Heat-bath dynamics of a lattice gas with excluded distances

Each site of an infinite chain is empty (0) or holds a particle (1). There may be no pair of particles at distance 3. A configuration's weight has a factor 1/2 for each pair of particles at distance 1 and 3 for each pair of particles at distance 2. At rate 1 each site is redrawn given all the others. Bound the generator's gap Δ in equilibrium.

All bounds are rounded outwards (lower ones down, upper ones up). The factor after “at least” comes from the printed bounds, and is rounded down.

Minus the generator is H = Σhᵢ, with projectors hᵢ = 1 − (conditional average over site i). In each context, with a dot for that site, the odds of 0:1 are
1:1 in 000·000
1:3 in 000·010 010·000
2:1 in 000·100 001·000
2:3 in 000·110 011·000
4:1 in 001·100
1:9 in 010·010
Elsewhere its value is forced.
The moves connect all fillings of 4 or more sites, so only constants are invariant.

Path coupling gives Δ ≥ κ if a one-site difference between two copies always heals faster, by κ, than it spreads. It spreads to a neighbour at the difference of that neighbour's two flip rates. The worst contexts, one for each net rate:
context | healing rate | spreading rates at offsets −3,−2,−1,1,2,3 | net
000000·000000 | 1 | 1/2, 1/4, 1/6, 1/6, 1/4, 1/2 | −5/6
000001·100010 | 1 | 3/4, 0, 3/20, 3/20, 0, 9/10 | −19/20
010000·100010 | 1 | 3/4, 0, 3/20, 1/6, 0, 9/10 | −29/30
000001·000010 | 1 | 3/4, 4/15, 1/6, 3/20, 0, 3/4 | −13/12
010001·100010 | 1 | 9/10, 0, 3/20, 3/20, 0, 9/10 | −11/10
So it fails.

H² is H plus anticommutators, and only nearby ones can be negative. They obey {hᵢ,hⱼ} ≥ −c(hᵢ + hⱼ), with c the largest canonical correlation below 1 between the two sites, given the rest. The leading cases at each distance, one for each nonzero value:
context | joint weights | c²
000··000 | [[2,2], [2,1]] | 2²/(4·3·4·3) = 1/36
000··100 | [[4,2], [12,3]] | 12²/(6·15·16·5) = 1/50
000·0·000 | [[1,1], [1,3]] | 2²/(2·4·2·4) = 1/16
000·0·010 | [[1,3], [1,9]] | 6²/(4·10·2·12) = 3/80
000·1·000 | [[4,2], [2,3]] | 8²/(6·5·6·5) = 16/225
010·0·010 | [[1,3], [3,27]] | 18²/(4·30·4·30) = 9/400
000·00·010 | [[1,3], [1,0]] | 3²/(4·1·2·3) = 3/8
000·00·110 | [[2,3], [2,0]] | 6²/(5·2·4·3) = 3/10
000·11·000 | [[2,3], [3,0]] | 9²/(5·3·5·3) = 9/25
010·00·010 | [[1,3], [3,0]] | 9²/(4·3·4·3) = 9/16
010·00·110 | [[2,3], [6,0]] | 18²/(5·6·8·3) = 9/20
So c ≤ 1/6, 4/15 and 3/4 at distances 1, 2 and 3: H² ≥ (1 − 2Σc)H has coefficient −41/30 and fails.

The transfer matrix on 000, 001, 010, 011, 100, 101, 110, 111 is [[2,2,0,0,0,0,0,0], [0,0,2,1,0,0,0,0], [0,0,0,0,2,6,0,0], [0,0,0,0,0,0,2,3], [2,0,0,0,0,0,0,0], [0,0,2,0,0,0,0,0], [0,0,0,0,2,0,0,0], [0,0,0,0,0,0,2,0]]/2. From 4x⁸ − 4x⁷ − 12x⁶ + 12x⁵ − 4x⁴ − 2x³ − 3x² + 6x + 9 = 0 its top eigenvalue is 1.905, with left vector (1, 0.5250, 1.594, 0.1378, 0.9046, 2.510, 0.1294, 0.1086) and right (1, 0.9046, 1.594, 0.2587, 0.5250, 0.8367, 0.2757, 0.1447). Unrounded, these give P(0000) = 0.0786, P(0001) = 0.0711, P(0010) = 0.0658, P(0011) = 0.0053, P(0100) = 0.0658, P(0101) = 0.3146, P(0110) = 0.0030, P(0111) = 0.0024, P(1000) = 0.0711, P(1010) = 0.3146, P(1100) = 0.0053, P(1110) = 0.0024.

Upper bounds. A test function Σₓe^(ikx)uₓ gives Δ ≤ f/S, its Dirichlet form over its variance, per site. Below, [w] is 1 where the string w occurs and 0 elsewhere. For u = [0] at k = π, f sums probability × rate × |change|² over one direction of each move that contributes: (1→0)11 0.002353 × 2/5 × 1; 0(1→0)10 0.002988 × 2/3 × 1; 00(1→0)00 0.01138 × 1/2 × 1; 00(1→0)01 0.05441 × 1/4 × 1; 10(1→0)00 0.05441 × 1/4 × 1; 10(1→0)01 0.2601 × 1/10 × 1; 1(1→0)1 0.002353 × 4/5 × 1; 01(1→0)0 0.002988 × 2/3 × 1; 11(1→0) 0.002353 × 2/5 × 1. S is the Fourier sum of the covariances at all distances, and both come from unrounded values. The best few distinct bounds from each length of string, with k the best multiple of π/2 or π/3 for each u:
u | mean | covariance at distance 0, 1, … | k | S | f | Δ ≤
[0] | 0.607 | 0.239, −0.147, 0.162 | π | 5.81 | 0.0667 | 0.0115
[00] | 0.221 | 0.172, 0.101, 0.0298 | 0 | 0.4714 | 0.2415 | 0.513
[01] | 0.386 | 0.237, −0.149, 0.166 | π | 5.82 | 0.0725 | 0.0125
[010] | 0.380 | 0.236, −0.145, 0.170 | π | 5.79 | 0.0704 | 0.0122
[101] | 0.315 | 0.216, −0.0989, 0.161 | π | 4.53 | 0.133 | 0.0294
[0101] | 0.315 | 0.216, −0.0989, 0.161, −0.0989 | π | 4.53 | 0.133 | 0.0294
Optimizing u on 4, 5, 6, 7, 9 sites (4, 6, 9, 18, 50 parameters, 0.07 s) gives Δ ≤ 0.00934, 0.00800, 0.00794, 0.00707, 0.00686 at k = π.

Lower bounds. Let εₘ be the least nonzero level of m consecutive terms with the worst fixed boundary. Terms more than 3 apart commute, so their products are ≥ 0, and ‖h‖ ≤ 1. Squaring the block and adding its translates, as Knabe did, then gives Δ ≥ (mεₘ − 3²)/(m − 3), which no length below makes positive. A semidefinite program also looks for a γ for which H² − γH splits into positive m-term pieces and positive distant products, so Δ ≥ γ.
m | largest matrix | εₘ ≥ | that boundary | unknowns in the program | γ | seconds
4 | 12 | 1/4 | 010…010 | 109 | fails (≈ −0.41) | 0.08
5 | 18 | 0.2187 | 000…000 | 341 | fails (≈ −0.38) | 0.1
6 | 27 | 0.1334 | 000…000 | 974 | fails (≈ −0.35) | 0.4
7 | 45 | 0.1086 | 000…000 | – | not run | 0.08
8 | 75 | 0.0784 | 000…000 | – | not run | 0.09
9 | 125 | 0.0700 | 000…000 | – | not run | 0.1

So Δ ≤ 0.00686, and none of these lower bounds is positive. The level ε₉ exceeds Δ by a factor of at least 10.